31 + 6 unequal charges on the sphere S³ with the Riesz repulsion 1/r²

37 classical particles lie on the unit sphere in ℝ⁴: 31 of kind A with charge q = 1 and 6 of kind B with charge q = 2. A pair at chord distance r has the energy qq′ times 1/r². Enclose the lowest total energy E₀.

Bounds are rounded outwards (lower ones down, upper ones up). Unless stated otherwise, gaps come from the printed bounds, and shares of the gap are rounded so that they add up.

With t = x·y = 1 − r²/2, two unit charges have f(t) = 1/(2 − 2t). The zonal polynomials of S³ are P₁ = t, P₂ = (4t² − 1)/3, P₃ = 2t³ − t, P₄ = (16t⁴ − 12t² + 1)/5, … By the addition theorem, Σ_ij z_i z_j P_k(t_ij) ≥ 0 for any weights z.

First take z = q. Then any h = Σ c_k P_k ≤ f with c₁, c₂, … ≥ 0 gives E₀ ≥ [1849c₀ − 55h(1)]/2, as Σq = 43 and Σq² = 55. That is the Delsarte–Yudin problem for M = 1849/55 ≈ 33.618 equal particles. If their low multipoles vanished, a particle's partners would have Σ t^j = M⟨t^j⟩ − 1, with the uniform average ⟨t^j⟩, that is −1, 7.4045, −1, 3.2023, −1, 1.6264, … The best h of degree m touches f at the nodes t of their Gauss or Radau rule, with weights w, and proves 27.5 Σ w f. The table uses the unrounded t and w.
m | t (w) | f(t) | lower bound
1 | −0.031 (32.62) | 0.4851 | 435
2 | −1 (6.33), 0.203 (26.29) | 0.2500, 0.6270 | 496.8
3 | −0.528 (15.56), 0.424 (17.05) | 0.3271, 0.8674 | 546.8
4 | −1 (2.12), −0.329 (17.14), 0.506 (13.36) | 0.2500, 0.3762, 1.013 | 563.9
5 | −0.747 (6.85), −0.121 (15.17), 0.563 (10.59) | 0.2862, 0.4459, 1.143 | 573.05
6 | −1 (0.58), −0.670 (7.64), −0.077 (14.25), 0.571 (10.15) | 0.2500, 0.2994, 0.4644, 1.165 | 574.06

A single h touches f at the same t for all pairs, whatever their charges. Instead give pairs of the kinds a and b their own h_ab = c_ab + Σ G_k[a, b] P_k ≤ f. If the matrices G_k are positive semidefinite, each multipole term T_k = ½ Σ_ij q_i q_j G_k[a_i, a_j] P_k(t_ij) is nonnegative, and E is a constant plus Σ_pairs qq′(f − h_ab) + Σ T_k. A certificate of degree 4, checked in interval arithmetic, is
h_AA = 0.70439 + 0.9414 P₁ + 0.8052 P₂ + 0.5369 P₃ + 0.2187 P₄
h_AB = 0.69519 + 0.8853 P₁ + 0.7178 P₂ + 0.4318 P₃ + 0.1541 P₄
h_BB = 0.68309 + 0.8326 P₁ + 0.6399 P₂ + 0.3491 P₃ + 0.1086 P₄
The G_k pass an exact positivity test, with determinants 5.4×10⁻⁵, 1.1×10⁻⁵, 0.00098, 4.0×10⁻⁶. The constant is qq′c_ab for each pair, less ½q² Σ_k G_k[a, a] for each particle:
E₀ ≥ 465 × 0.70439 + 372 × 0.69519 + 60 × 0.68309 − 15.5 × 2.5022 − 12 × 1.9302 = 565.19093.

Semidefinite programs give the best certificates. The middle columns are the dual optimum's nearest shell with at least 0.05 partners, as t (partners), and are uncertified.
degree | A around A | A around B | B around B | lower bound | seconds
1 | −0.018 (30) | −0.041 (31) | −0.066 (5) | 435 | 0.05
2 | 0.222 (24.46) | 0.186 (24.08) | 0.148 (4.6) | 497.0 | 0.08
4 | 0.544 (11.84) | 0.471 (13.3) | 0.393 (2.25) | 565.2 | 0.1
5 | 0.612 (9.05) | 0.517 (10.65) | 0.416 (2.4) | 575.42 | 0.2
7 | 0.625 (7.79) | 0.54 (11.81) | 0.432 (0.63) | 577.53 | 0.4
12 | 0.629 (7.89) | 0.538 (10.7) | 0.427 (1.57) | 577.70 | 0.5
20 | 0.629 (7.9) | 0.538 (10.65) | 0.427 (1.59) | 577.71 | 0.98

The best of 800 numerical descents has its nearest pairs in these ranges (up to four in a row).
pairs | t (partners) | energy of all such pairs
A around A | 0.7 to −1 (30) | 314.230
A around B | 0.61 to 0.5 (9.67), 0.32 to 0.29 (0.5), 0.18 (0.17), 0.08 to −0.26 (12.33) | 229.114
B around B | 0.47 to 0.4 (2), −0.16 to −0.18 (1.33), −0.28 (1.33), −0.78 (0.33) | 35.631
So 577.71 ≤ E₀ ≤ 578.98. Relative to the correlation energy (the 318.0 saved over random positions), the gap is 1.5% with a single h of degree 6, and with matrices 45% at degree 1, 26% at 2, 4.3% at 4, 1.1% at 5, 0.46% at 7, 0.40% at 12 and 0.40% at 20.

From unrounded values, the last gap comes from f − h on AA pairs (45%), T₇ (9%), f − h on AB pairs (9%), T₆ (8%) and other terms, each no larger (29% in all). In the degree-20 certificate, the top eigenvectors of G₁, G₂, …, times the charges, weight a B 1.83, 1.68, 1.49, 1.24, 0.89, 0.32, −1.35 times as much as an A, against the charge ratio 2.